Seven quantum particles joined as a network of 11 bonds: bounds from springs

Seven distinguishable particles of mass 1 move in the three-dimensional continuum at zero total momentum. They are bonded along 12, 13, 15, 16, 17, 23, 27, 34, 36, 37, 45, and H = Σpᵢ²/2mᵢ + Σ_bonds v(r), with ħ = 1. Bound the ground-state energy E for v = −1/√r and v = r^(3/2).

Bounds are rounded outwards (lower ones down, upper ones up), and the constants in their formulas in the safe direction; error margins can move even an exact value by one in its last digit. Percentages come from the printed numbers.

If the kinetic energy is at least Σap², with each p conjugate to its bond, then E is at least the sum of the lowest levels e(a) of ap² + v. The naive split divides each particle's 1/2m equally among its bonds. Any springs kr²/2 on the bonds give a split that wastes nothing: if their ground state has ⟨r²⟩ = (3/2)D on a bond, then a = kD²/2 and p = Σₗ⟨rₗ·r⟩pₗ/⟨r²⟩ (optimized Hall–Post). In the tables D, a and e are rounded down in turn, and sums count each bond of a row. For k = 1 the normal modes' z = ω² solve (z − 2)(z − 4)(z² − 7z + 7)(z² − 9z + 17) = 0, and are 1.21, 2, 2.70, 4, 5.79, 6.30, so Σω = ΣD ≈ 11.07.
bonds | naive a | D | a
12, 17, 23, 37 | 1/10 + 1/6 = 4/15 | 0.939321 | 0.441161
13 | 1/10 + 1/10 = 1/5 | 0.832009 | 0.346119
15, 34 | 1/10 + 1/4 = 7/20 | 1.107762 | 0.613568
16, 36 | 1/10 + 1/4 = 7/20 | 1.042874 | 0.543793
27 | 1/6 + 1/6 = 1/3 | 0.999999 | 0.499999
45 | 1/4 + 1/4 = 1/2 | 1.182421 | 0.699059

For v = −1/√r, scaling gives e(a) ≥ −0.438042/a^(1/3). The best springs obey k ∝ 1/D^(5/4), solved by iteration (0.06 s) and rounded.
bond | naive e | e at k = 1 | tuned k | D | a | e
12 (×4) | −0.6806 | −0.5755 | 0.86 | 1.0253 | 0.4520 | −0.5708
13 | −0.7491 | −0.6239 | 1 | 0.9099 | 0.4139 | −0.5878
15 (×2) | −0.6216 | −0.5155 | 0.55 | 1.4690 | 0.5934 | −0.5213
16 (×2) | −0.6216 | −0.5367 | 0.68 | 1.2388 | 0.5217 | −0.5442
27 | −0.6318 | −0.5519 | 0.79 | 1.1009 | 0.4787 | −0.5600
45 | −0.5519 | −0.4936 | 0.47 | 1.6687 | 0.6543 | −0.5046
Summing over bonds gives E ≥ −7.1416 (naive), −6.0758 (k = 1) and −6.0666 (tuned k). Parabolas α + 0.0558 kr²/2 that touch v lie above it, so envelope theory gives Σα + (3/2)Σω ≤ −8.3208 + 14.0881 × √0.0558, and E ≤ −4.9929. A Gaussian with variances sD has ⟨H⟩ ≤ 3.5221/s − 9.0883/s^(1/4), so E ≤ −5.8895 at s = 1.79. Write it as exp(−ρ²/4s). Any function of this hyperradius ρ sees at most −0.78269∇² − 18.388/√ρ in 18 dimensions, the operator that reproduces those terms, so E ≤ −5.9216.
Thus −6.0666 ≤ E ≤ −5.9216. Relative to the best upper bound, the three splits fall short by 21%, 2.6% and 2.4%, and the envelope misses by 16%. Tuning the springs closes 6% of the gap left at k = 1.

For v = r^(3/2), scaling gives e(a) ≥ 2.70809 a^(3/7). The best springs obey k ∝ 1/D^(1/4), solved by iteration (0.07 s) and rounded.
bond | naive e | e at k = 1 | tuned k | D | a | e
12 (×4) | 1.536 | 1.906986 | 0.97 | 0.955464 | 0.442762 | 1.909949
13 | 1.358 | 1.718653 | 1 | 0.844899 | 0.356927 | 1.741451
15 (×2) | 1.726 | 2.196580 | 0.93 | 1.147105 | 0.611870 | 2.193973
16 (×2) | 1.726 | 2.085823 | 0.94 | 1.072121 | 0.540238 | 2.079968
27 | 1.691 | 2.012101 | 0.95 | 1.020620 | 0.494790 | 2.003090
45 | 2.012 | 2.322876 | 0.91 | 1.234413 | 0.693317 | 2.314680
Summing over bonds gives E ≥ 18.109 (naive), 22.246380 (k = 1) and 22.246899 (tuned k). Parabolas α + 1.49 kr²/2 that touch v lie above it, so envelope theory gives Σα + (3/2)Σω ≤ 3.258 + 16.192 × √1.49, and E ≤ 23.023. A Gaussian with variances sD has ⟨H⟩ ≤ 4.04784/s + 24.2048 s^(3/4), so E ≤ 22.265 at s = 0.424. Functions of its hyperradius see at most −0.899520∇² + 2.79852 ρ^(3/2) in 18 dimensions, so E ≤ 22.261.
Thus 22.246899 ≤ E ≤ 22.261. Relative to the best upper bound, the three splits fall short by 19%, 0.066% and 0.063%, and the envelope misses by 3.4%. Tuning the springs closes 4% of the gap left at k = 1.